Seven strictly correlated electrons in a row of four Gaussian dots

On a continuous line, the density ρ is a sum of normalized peaks, with weights 0.75 for exp(−0.5x²), 1.25 for exp(−0.5(x − 3)²), 2 for exp(−(x − 6)²) and 3 for exp(−0.25(x − 9)²). Pairs at distance d repel with w = 1/(d + 1). V is the least mean repulsion of any plan, a joint distribution of the seven positions with density ρ.

Bounds on the repulsion are rounded outwards (lower ones down, upper ones up). Gaps come from the printed numbers.

Let N(x) be the mean number to the left of x. For falling, convex w, Seidl's plan is optimal (Colombo, De Pascale and Di Marino): draw t uniformly from (0, 1), and put the electrons where N(x) = t, t + 1, t + 2, t + 3, t + 4, t + 5 and t + 6. It keeps the count in every interval as steady as whole numbers allow. Here the electrons' territories meet at x = 2.19, 4.66, 5.96, 6.90, 8.39 and 9.61.

To bound its energy, cut t into K equal slices. Since w is convex, a pair's mean repulsion in a slice is at least w at its mean distance (Jensen), and at most the chord of w there, drawn across all distances that the positions' ranges allow (w at the least, if they are unbounded). For K = 5, with the chords from unrounded positions:
t | ranges of the positions | mean positions | repulsion ≥ | ≤
0 to 0.2 | −∞ to −0.62, 2.19 to 2.65, 4.66 to 5.12, 5.96 to 6.12, 6.90 to 7.18, 8.39 to 8.64, 9.61 to 9.88 | −1.232, 2.426, 4.912, 6.041, 7.032, 8.518, 9.743 | 5.005 | 5.150
0.2 to 0.4 | −0.62 to 0.08, 2.65 to 3.05, 5.12 to 5.40, 6.12 to 6.29, 7.18 to 7.50, 8.64 to 8.88, 9.88 to 10.19 | −0.2615, 2.8515, 5.2660, 6.2057, 7.3368, 8.7624, 10.0315 | 5.124 | 5.170
0.4 to 0.6 | 0.08 to 0.77, 3.05 to 3.47, 5.40 to 5.61, 6.29 to 6.47, 7.50 to 7.83, 8.88 to 9.12, 10.19 to 10.57 | 0.413, 3.256, 5.507, 6.377, 7.665, 9.000, 10.372 | 5.168 | 5.215
0.6 to 0.8 | 0.77 to 1.56, 3.47 to 3.98, 5.61 to 5.79, 6.47 to 6.66, 7.83 to 8.12, 9.12 to 9.36, 10.57 to 11.12 | 1.1652, 3.7095, 5.7024, 6.5630, 7.9772, 9.2377, 10.8236 | 5.203 | 5.259
0.8 to 1 | 1.56 to 2.19, 3.98 to 4.66, 5.79 to 5.96, 6.66 to 6.90, 8.12 to 8.39, 9.36 to 9.61, 11.12 to ∞ | 1.896, 4.315, 5.876, 6.776, 8.259, 9.482, 11.743 | 5.174 | 5.427

Averaging over the slices, with the last upper bound standing for V in gap/V:
K | V ≥ | V ≤ | gap/V | time
1 | 5.10 | 8.17 | 60% | 0.02 s
2 | 5.12 | 5.73 | 12% | 0.04 s
5 | 5.1348 | 5.2442 | 2.1% | 0.08 s
20 | 5.1387 | 5.1496 | 0.21% | 0.3 s
100 | 5.13922 | 5.14028 | 0.021% | 1 s
500 | 5.139274 | 5.139409 | 0.0026% | 7 s

The dual certificate is the Kantorovich potential u, whose slope at x is the leftward force from the other electrons when one is at x. With u(−∞) = 0, uncertified and from unrounded positions:
x | ρ | N(x) | the others | u′ | u
−2 | 0.040 | 0.017 | 2.2, 4.7, 6.0, 6.9, 8.4, 9.6 | 0.09 | 0.70
−1 | 0.18 | 0.119 | 2.5, 5.0, 6.1, 7.1, 8.5, 9.8 | 0.11 | 0.80
0 | 0.30 | 0.377 | 3.0, 5.4, 6.3, 7.5, 8.9, 10.2 | 0.14 | 0.93
1 | 0.25 | 0.659 | 3.6, 5.7, 6.5, 7.9, 9.2, 10.7 | 0.17 | 1.08
2 | 0.34 | 0.931 | 4.4, 5.9, 6.8, 8.3, 9.5, 11.8 | 0.20 | 1.27
3 | 0.50 | 1.374 | 0.0, 5.4, 6.3, 7.5, 8.9, 10.1 | 0.15 | 1.43
4 | 0.32 | 1.807 | 1.6, 5.8, 6.7, 8.1, 9.4, 11.1 | 0.19 | 1.59
5 | 0.50 | 2.136 | −0.9, 2.5, 6.1, 7.1, 8.6, 9.8 | 0.31 | 1.85
6 | 1.2 | 3.049 | −1.5, 2.3, 4.8, 7.0, 8.5, 9.7 | 0.12 | 2.16
7 | 0.73 | 4.079 | −1.3, 2.4, 4.9, 6.0, 8.5, 9.7 | −0.17 | 2.09
8 | 0.68 | 4.715 | 1.2, 3.7, 5.7, 6.6, 9.3, 10.9 | −0.05 | 1.98
9 | 0.85 | 5.500 | 0.4, 3.3, 5.5, 6.4, 7.7, 10.4 | −0.16 | 1.88
10 | 0.66 | 6.281 | −0.3, 2.8, 5.2, 6.2, 7.3, 8.7 | −0.37 | 1.60
11 | 0.31 | 6.764 | 1.4, 3.9, 5.8, 6.6, 8.1, 9.3 | −0.29 | 1.27
12 | 0.089 | 6.949 | 2.1, 4.5, 5.9, 6.8, 8.3, 9.5 | −0.20 | 1.03

Moving the peaks, with their shapes fixed (K = 200):
centres | V ≥ | V ≤
0, 1.5, 3, 4.5 | 7.30624 | 7.30685
0, 2.25, 4.5, 6.75 | 6.03701 | 6.03751
0, 4.5, 9, 13.5 | 4.06272 | 4.06308
0, 6, 12, 18 | 3.48502 | 3.48542